Bounds on ground-state correlations in the Hubbard model on the sawtooth chain at n = 1

Spin-½ electrons move on an infinite one-dimensional lattice with sites A and B in each cell. Each cell's bonds, with the far end's cell offset in brackets, are of two types:
  α (base): A–A(1), with t = 1
  β (teeth): A–B, B–A(1), with t = 1.5
Coordination numbers are 4 for A, and 2 for B.

  H = −Σ_bonds t T_ij + Σ_sites U d_i,

with T_ij = Σ_σ (c†_iσ c_jσ + h.c.), n_i = n_i↑ + n_i↓ and d_i = n_i↑ n_i↓. Here U = 3. There is n = 1 electron per site, and e is the ground-state energy per site. What can be proved about ⟨d(A0)⟩ and ⟨n(A0)⟩ and about other local means, in any ground state averaged over the translations and point symmetries of H? Sites are named by position, so B1 is site B of cell 1.

Bounds and proved ranges are rounded outwards (lower ends down, upper ends up). Percentages and ratios come from the printed numbers.

Averaging also over spin rotations changes none of the means bounded here. The state's expectation values (moments) have the given density, and obey four more kinds of constraint. Minimizing and maximizing a mean over all symmetric moments that do so is a semidefinite program, whose dual certifies the range.

Positivity: ⟨O†O⟩ ≥ 0 for every O on one bond, and for all linear combinations of the following. Operators are taken from windows: those of radius 0 to 4, counted in bonds, around the site B0 hold 1, 3, 7, 11 and 15 sites. The largest supplies c_i; b_i. That of radius 1 supplies S_i; {n_i, n_i²}; c_i c_i; c†_i c_j; c_i c_j; ñ_i c_j; S_i c_j; c†_i c_j c_j; S_i S_j; c†_i c_j c_k; S_i b_j; ñ_i ñ_j c_k. Here a pair i, j is a bond; a triple i, j, k is any three connected sites; ñ_i = n_i − 1; b_iσ = (2n_i,−σ − 1)c_iσ; S is the spin. Adjoints and all spin components are included. Positivity is also imposed for all O on the sites A0 B0 A1, B0 A1 B1, A0 A1 B1 and A0 A1 A2. These involve 624 moments and give e ≥ −1.4414.

Energy: a ground state lies below every trial state. Uncorrelated sites, filled at random so as to minimize just the on-site terms, have energy 0. A Hartree–Fock state with no appreciable local spins and about equal densities on equivalent sites gives e ≤ −1.3414. Matrix-product states of bond dimension 16 and 40 give e ≤ −1.4265 and −1.4266. So the moments' energy is held below −1.4266.

Stationarity: ⟨[H, O]⟩ = 0 for every number-conserving O. A search among O of low degree gave 35 independent equations with no new moments, raising the bound to −1.4404. Of four simple examples, the three most violated without stationarity follow. We write P_ij = c†_i↑ c†_i↓ c_j↓ c_j↑ + h.c., X_ij = Σ_σ (c†_iσ c_jσ + h.c.) n_i,−σ, Y_ij = Σ_σ (c†_iσ c_jσ + h.c.)(n_i,−σ − n_j,−σ)², S_ij = ½ c†_i σ c_j + h.c. (σ being the Pauli matrices) and R_kij = c†_k↑ c†_k↓ (c_i↓ c_j↑ + c_j↓ c_i↑) + h.c.
O = Σ_σ c†_iσ c_jσ − h.c., with i = B1, j = A1, gives after merging equivalent terms
  −3⟨n(A1)⟩ + 3⟨n(B1)⟩ + ⟨T(A1,B1)⟩ − 3⟨X(A1,B1)⟩ + 3⟨X(B1,A1)⟩ − 1.5⟨T(A1,A2)⟩ + ⟨T(A0,B1)⟩ + 1.5⟨T(B0,B1)⟩ = 0.
From the best trial state's unrounded means these terms are about −2.750, 3.250, 1.150, −1.561, 1.930, −0.863, −0.342 and −0.814, which cancel to three decimals. Without stationarity, the moments found at the lowest and highest ⟨d(A0)⟩ make it 0.70 and −0.70.
O = Σ_σ n_i,−σ c†_iσ c_jσ − h.c., with i = A1, j = B1, gives after merging equivalent terms
  6⟨d(A1)⟩ − 1.5⟨n(A1) n(B1)⟩ + 6⟨S(A1)·S(B1)⟩ + 3⟨P(A1,B1)⟩ + 1.5⟨X(A1,B1)⟩ − 1.5⟨X(B1,A1)⟩ + 1.5⟨Y(A1,B1)⟩ + 1.5⟨X(A1,A2)⟩ − 0.5⟨n(A1) T(B1,A2)⟩ + 2⟨S(A1)·S(B1,A2)⟩ + ⟨R(A1,B1,A2)⟩ − 0.5⟨n(A1) T(A0,B1)⟩ + 2⟨S(A1)·S(A0,B1)⟩ + ⟨R(A1,A0,B1)⟩ − 0.75⟨n(A1) T(B0,B1)⟩ + 3⟨S(A1)·S(B0,B1)⟩ + 1.5⟨R(A1,B0,B1)⟩ = 0.
Without stationarity, the moments found at the lowest and highest ⟨d(A0)⟩ make it −0.69 and 0.69.
O = Σ_σ n_i,−σ c†_iσ c_jσ − h.c., with i = B1, j = A1, gives after merging equivalent terms
  6⟨d(B1)⟩ − 1.5⟨n(A1) n(B1)⟩ + 6⟨S(A1)·S(B1)⟩ + 3⟨P(A1,B1)⟩ − 1.5⟨X(A1,B1)⟩ + 2.5⟨X(B1,A1)⟩ + 1.5⟨Y(A1,B1)⟩ + ⟨X(B1,A0)⟩ + 1.5⟨X(B0,B1)⟩ − 0.75⟨n(B1) T(A1,A2)⟩ + 3⟨S(B1)·S(A1,A2)⟩ + 1.5⟨R(B1,A1,A2)⟩ = 0.
From the best trial state's unrounded means these terms are about 1.38, −1.30, −1.07, 0.36, −0.78, 1.61, 1.18, −0.19, −0.45, −0.26, −0.91 and 0.43, which cancel to two decimals. Without stationarity, the moments found at the lowest and highest ⟨d(A0)⟩ make it 0.26 and −0.20.

Stability: the state is a ground state of H − μN for some chemical potential μ, so ⟨O†[H − μN, O]⟩ ≥ 0. This is imposed for linear combinations of one-site operators from the window of radius 1. Since μ is unknown, they have to conserve N. For Hermitian O it is the sum rule ⟨[O, [H, O]]⟩ ≥ 0:
  O = d(A0) gives 3⟨X(A0,B0)⟩ + 2⟨X(A0,A1)⟩ ≥ 0;
  O = n(A0) gives 3⟨T(A0,B0)⟩ + 2⟨T(A0,A1)⟩ ≥ 0.

The table has the proved ranges as constraints are added, and then as some are weakened again.
constraints | ⟨d(A0)⟩ | ⟨n(A0)⟩ | seconds
single bonds and energy | 0.0000 to 0.7085 | 0.317 to 1.683 | <0.1
positivity and energy | 0.1149 to 0.2024 | 0.848 to 1.018 | 3
+ stationarity | 0.1446 to 0.1733 | 0.901 to 0.962 | 2
+ stability | 0.1446 to 0.1733 | 0.901 to 0.962 | 2
all four, with the mean-field ceiling −1.3414 | 0.1223 to 0.2168 | 0.863 to 1.026 | 2
no energy ceiling | 0.0000 to 0.6317 | 0.611 to 1.447 | 2
no energy ceiling and no stability | 0.0000 to 0.6641 | 0.425 to 1.501 | 2
For ⟨d(A0)⟩, stationarity narrows the range by 67%. With no ceiling it is 22 times as wide. For ⟨n(A0)⟩, stationarity narrows the range by 64%. With no ceiling it is 14 times as wide, and there stability cuts 22% of the range.

With all constraints, the proved ranges are these, beside uncertified values.
mean | bonds apart | proved range | best trial state | mean field
⟨n(A0)⟩ | 0 | 0.901 to 0.962 | 0.917 | 0.902
⟨n(B0)⟩ | 0 | 1.038 to 1.099 | 1.083 | 1.098
⟨d(A0)⟩ | 0 | 0.1446 to 0.1733 | 0.1611 | 0.2033
⟨d(B0)⟩ | 0 | 0.190 to 0.239 | 0.230 | 0.301
⟨T(A0,B0)⟩ | 1 | 1.101 to 1.182 | 1.150 | 1.200
⟨T(A0,A1)⟩ | 1 | 0.422 to 0.652 | 0.575 | 0.596
⟨S(A0)·S(B0)⟩ | 1 | −0.226 to −0.163 | −0.179 | −0.135
⟨S(A0)·S(A1)⟩ | 1 | −0.064 to 0.034 | −0.027 | −0.033
⟨n(A0) n(B0)⟩ | 1 | 0.838 to 0.883 | 0.864 | 0.810
⟨n(A0) n(A1)⟩ | 1 | 0.745 to 0.891 | 0.798 | 0.769
⟨P(A0,B0)⟩ | 1 | 0.109 to 0.142 | 0.121 | 0.180
⟨P(A0,A1)⟩ | 1 | −0.015 to 0.052 | 0.027 | 0.044

The sign of the spin correlation is antiferromagnetic for ⟨S(A0)·S(B0)⟩, and left open for ⟨S(A0)·S(A1)⟩. The ranges prove, for instance, ⟨n(B0)⟩ > ⟨n(A0)⟩, ⟨d(B0)⟩ > ⟨d(A0)⟩, ⟨T(A0,B0)⟩ > ⟨T(A0,A1)⟩ and ⟨S(A0)·S(A1)⟩ > ⟨S(A0)·S(B0)⟩. They exclude the mean-field value of ⟨d(A0)⟩, ⟨d(B0)⟩, ⟨T(A0,B0)⟩, ⟨S(A0)·S(B0)⟩, ⟨n(A0) n(B0)⟩ and ⟨P(A0,B0)⟩. The energy itself is known to 0.97% of the 1.4266 gained over the uncorrelated sites: −1.4404 ≤ e ≤ −1.4266.